Bazley's bounds for two particles on a 3-sphere, with Rydberg-dressed repulsion

Two spin-½ fermions on the surface of a 3-sphere in ℝ⁴ have H = −½(∇₁² + ∇₂²) + V, with V = 20/(1 + r⁶) along the chord r, for unit radius. E is the lowest level of symmetry ³D°, whose states are functions of r times (x₁y₂ − x₂y₁)(z₁ + z₂) + (x₁z₂ − x₂z₁)(y₁ + y₂).

Bounds are rounded outwards (lower ones down, upper ones up). Gaps come from the printed numbers.

Write the state as f(r) times the free state with orbital momenta 1 and 2. On f, H = 11/2 + K + V, and means ⟨…⟩ have the weight r⁴(4 − r²)^(5/2) on [0, 2]. Here Krᵏ = ¼k(k + 10) rᵏ − k(k + 3) rᵏ⁻², so Kr² = −10 + 6r². ⟨Krᵏ⟩ = 0 gives ⟨r²⟩ = 5/3, ⟨r⁴⟩ = 10/3, ⟨r⁶⟩ = 15/2, ⟨r⁸⟩ = 55/3 and ⟨r¹⁰⟩ = 143/3.

K has eigenfunctions f₀ = 1 and f₁ = 1 − (3/5)r², at 0 and 6, and ⟨f₁²⟩ = ⟨1 − (6/5)r² + (9/25)r⁴⟩ = 1 − 2 + 6/5 = 1/5. If P projects on the first n, Schwarz's inequality gives Bazley's V ≥ P(PV⁻¹P)⁻¹P. K plus this smaller operator is an n × n matrix with all other levels untouched, so its levels are lower bounds. V⁻¹ = (1 + r⁶)/20 needs
⟨f₀|1 + r⁶|f₀⟩ = ⟨1 + r⁶⟩ = 1 + 15/2 = 17/2
⟨f₀|1 + r⁶|f₁⟩ = ⟨1 − (3/5)r² + r⁶ − (3/5)r⁸⟩ = 1 − 1 + 15/2 − 11 = −7/2
⟨f₁|1 + r⁶|f₁⟩ = ⟨1 − (6/5)r² + (9/25)r⁴ + r⁶ − (6/5)r⁸ + (9/25)r¹⁰⟩ = 143/50.
Normalized, V⁻¹ ≈ [[0.4250, −0.3913], [−0.3913, 0.7150]], which is inverted before rounding.
n = 1 gives the level 20/(17/2) ≈ 2.353 < 6, so E − 11/2 ≥ 2.352.
For n = 2, inverting and adding K gives [[4.743, 2.596], [2.596, 8.819]], with lowest eigenvalue 6.781 − √(2.038² + 2.596²) ≈ 3.481 < 14, so E − 11/2 ≥ 3.480.

Rayleigh–Ritz in the same functions gives upper bounds. Here are the bounds on E − 11/2, with gaps relative to V's shift of this level, about 3.52.
n | lower | upper | gap
1 | 2.352 | 5.863 | 100%
2 | 3.480 | 3.544 | 1.8%
4 | 3.509 | 3.527 | 0.51%
8 | 3.52469 | 3.52480 | 0.0031%
16 | 3.5247961845 | 3.5247961896 | 1.4×10⁻⁷%
Altogether 9.0247961845 ≤ E ≤ 9.0247961896.